Ising model on the pyrochlore lattice: how to share the energy among clusters

The infinite pyrochlore lattice has sites (0,0,0), (1,1,0), (1,0,1), (0,1,1), repeated with periods (2,2,0), (2,0,2) and (0,2,2), with metric R² = x² + y² + z². Each site has a spin σ = ±1, and H = Σ J σᵢσⱼ − Σ h σᵢ, counting each pair once, with couplings labelled by symmetry class.

class | R² | example | pairs per site
1 | 2 | (0,0,0) to (1,1,0) | 3
2 | 6 | (0,0,0) to (2,−1,1) | 6

Bound the ground-state energy per site, E₀, for (J₁, J₂, h) = (3, 1, 9), (2, 1, 10) and (8, 7, 36).

With spatial averages M = ⟨σ⟩ and C = ⟨σᵢσⱼ⟩, the energy per site is E = 3J₁C₁ + 6J₂C₂ − hM. If a cluster's energy ε averages to E over its symmetry images, then E₀ ≥ min ε. Equal shares divide each coefficient by the number of such terms in the cluster. Optimized shares, from a linear program, move weight between terms that are congruent under the lattice's symmetries. Consistent marginals also allow differences of congruent products that are not in H, which average to zero too. Every bound is checked exactly on all states. The clusters need not be nested, and a site's letter also stands for its value.

sites | cluster | terms in M, C₁, C₂ | states up to symmetry
7 | a (2,1,−1), b (1,2,−1), c (0,0,0), d (1,1,0), e (2,2,0), f (1,0,1), g (0,1,1) | 7, 12, 6 | 26
8 | a (2,1,−1), b (0,0,0), c (1,1,0), d (2,2,0), e (2,−1,1), f (1,0,1), g (0,1,1), k (2,0,2) | 8, 12, 8 | 84
12 | a (1,1,0), b (2,2,0), c (1,0,1), d (0,1,1), e (3,2,1), f (2,3,1), g (2,0,2), k (3,1,2), l (0,2,2), m (1,3,2), o (2,1,3), p (1,2,3) | 12, 18, 24 | 218
13 | a (0,−2,−2), b (−2,0,−2), c (0,−1,−1), d (−1,0,−1), e (−2,−2,0), f (−1,−1,0), g (0,0,0), k (1,1,0), l (2,2,0), m (1,0,1), o (0,1,1), p (2,0,2), r (0,2,2) | 13, 18, 18 | 860

The 7-site cluster can be checked by hand. The table below lists its states up to symmetry, with their sums of the terms in M, C₁, C₂, and their energies.
For (3, 1, 9), equal shares for (M, C₁, C₂) are (−9/7, 3/4, 1), which gives ε₁ ≥ −44/7. Adding −(3/56)(ab + ae + be + cf + cg + fg) + (3/56)(ad + bd + cd + de + df + dg) + (9/56)(abd + ade + bde + cdf + cdg + dfg) − (27/56)(abe + cfg), which averages to 0, gives ε₁′ ≥ −5.
For (2, 1, 10), equal shares are (−10/7, 1/2, 1), which gives ε₂ ≥ −44/7. Adding −(13/476)(a + b + c + e + f + g) + (39/238)d − (7/34)(ab + ae + be + cf + cg + fg) + (7/34)(ad + bd + cd + de + df + dg) + (5/68)(abd + ade + bde + cdf + cdg + dfg) − (15/68)(abe + cfg), which averages to 0, gives ε₂′ ≥ −86/17.
For (8, 7, 36), equal shares are (−36/7, 2, 7), which gives ε₃ ≥ −246/7. Adding −(16/35)(a + b + c + e + f + g) + (96/35)d + (2/5)(ab + ae + be + cf + cg + fg) − (2/5)(ad + bd + cd + de + df + dg) + (2/5)(abd + ade + bde + cdf + cdg + dfg) − (6/5)(abe + cfg), which averages to 0, gives ε₃′ ≥ −138/5.

abcdefg | sums of its terms | 28ε₁ | 14ε₁′ | 14ε₂ | 17ε₂′ | 7ε₃ | 5ε₃′
+++++++ | 7, 12, 6 | 168 | 84 | 28 | 34 | 210 | 150
++++++− | 5, 6, 2 | 2 | 7 | −30 | −26 | 2 | 6
+++++−− | 3, 4, −2 | −80 | −49 | −60 | −76 | −150 | −106
++++−+− | 3, 0, 2 | −52 | −14 | −32 | −18 | −10 | 2
++++−−− | 1, −2, 2 | −22 | −14 | −6 | 0 | 34 | 30
+++−+++ | 5, 0, 6 | −12 | −42 | −16 | −82 | 114 | 54
+++−++− | 3, −2, 2 | −94 | −56 | −46 | −84 | −38 | −42
+++−+−− | 1, 0, −2 | −92 | −67 | −48 | −86 | −134 | −122
+++−−+− | 1, −4, 2 | −64 | −14 | −20 | −18 | 6 | 2
+++−−−− | −1, −2, 2 | 50 | 31 | 34 | 48 | 106 | 62
++−++−− | 1, 6, −6 | −78 | −30 | −62 | −86 | −246 | −138
++−+−++ | 3, 0, −2 | −164 | −70 | −88 | −86 | −206 | −138
++−+−+− | 1, −2, −2 | −134 | −70 | −62 | −68 | −162 | −110
++−+−−− | −1, 0, −2 | −20 | 5 | −8 | −10 | −62 | −2
++−−+−− | −1, 6, −6 | −6 | −21 | −22 | −58 | −174 | −138
++−−−++ | 1, −4, −2 | −176 | −70 | −76 | −86 | −190 | −138
++−−−+− | −1, −2, −2 | −62 | −25 | −22 | −20 | −90 | −78
++−−−−− | −3, 4, −2 | 136 | 77 | 60 | 76 | 66 | 46
+−++−−− | −1, −4, 2 | 8 | −14 | 20 | 18 | 78 | 58
+−+−−−− | −3, 0, 2 | 164 | 76 | 88 | 114 | 206 | 122
+−−+−−+ | −1, −4, −2 | −104 | −70 | −36 | −50 | −118 | −82
+−−+−−− | −3, −2, 2 | 122 | 61 | 74 | 76 | 178 | 166
+−−−−−+ | −3, 0, −2 | 52 | 20 | 32 | 46 | 10 | −18
+−−−−−− | −5, 6, 2 | 362 | 178 | 170 | 210 | 362 | 246
−−−+−−− | −5, 0, 6 | 348 | 192 | 184 | 202 | 474 | 414
−−−−−−− | −7, 12, 6 | 672 | 336 | 308 | 374 | 714 | 510

For (3, 1, 9), take σ = −1 only where x ≡ 0 mod 2 (4-site cell). Its moments (M, C₁, C₂) are (0, −1/3, −1/3), so E₀ ≤ −5. The table gives a lowest state of each cluster under equal shares, and its lower bounds. Gaps, in brackets, are relative to the ordering energy (a uniformly random configuration’s energy minus this one’s), 5. An entry “same” repeats the bound to its left.

sites | lowest state | equal | optimized | marginals
7 | ++−−−++ | −44/7 (26%) | −21/4 (5.0%) | −5
8 | ++−++−++ | −15/2 (50%) | −36/7 (2.9%) | −5
12 | ++−−−−+++++− | −11/2 (10%) | −5 | same
13 | +++−+−+−+−+++ | −110/13 (69%) | −5 | same

So E₀ = −5. On 7 sites equal shares pick ++−−−++, which, averaged over the cluster's symmetries, gives ⟨d⟩ = −1 but ⟨a⟩ = 1/3, although these are congruent. On 7 sites optimized shares still allow ++−++−− (1/4), ++−+−++ (3/8) and ++−−−++ (3/8), which give ⟨abe⟩ = −3/4 but ⟨abd⟩ = 1/4.

For (2, 1, 10), take σ = −1 only where x − y − z ≡ 2 mod 4 (4-site cell). Its moments are (1/2, 0, 0), so E₀ ≤ −5. Gaps, in brackets, are relative to the ordering energy, 5.

sites | lowest state | equal | optimized | marginals
7 | ++−+−++ | −44/7 (26%) | −11/2 (10%) | −86/17 (1.2%)
8 | ++−++−++ | −7 (40%) | −27/5 (8.0%) | −86/17 (1.2%)
12 | +++−+−++++−+ | −5 | same | same
13 | +++−+−+−+−+++ | −102/13 (57%) | −86/17 (1.2%) | same

So E₀ = −5. On 7 sites equal shares pick ++−+−++, which gives ⟨ad⟩ = 1/3 but ⟨ab⟩ = −1/3.

For (8, 7, 36), take σ = −1 only where z ≡ 0 mod 3 (12-site cell). Its moments are (1/3, 1/9, −1/3), so E₀ ≤ −70/3. Gaps, in brackets, are relative to the ordering energy, 70/3.

sites | lowest state | equal | optimized | marginals
7 | ++−++−− | −246/7 (51%) | −30 (29%) | −138/5 (18%)
8 | ++−++−−+ | −34 (46%) | −250/9 (19%) | −138/5 (18%)
12 | ++−−−−+++++− | −76/3 (8.6%) | −74/3 (5.7%) | −70/3
13 | ++−−+−++−++−− | −582/13 (92%) | −138/5 (18%) | same

So E₀ = −70/3.

The linear programs for the two largest clusters took 0.09 s on 12 sites and 0.3 s on 13 sites.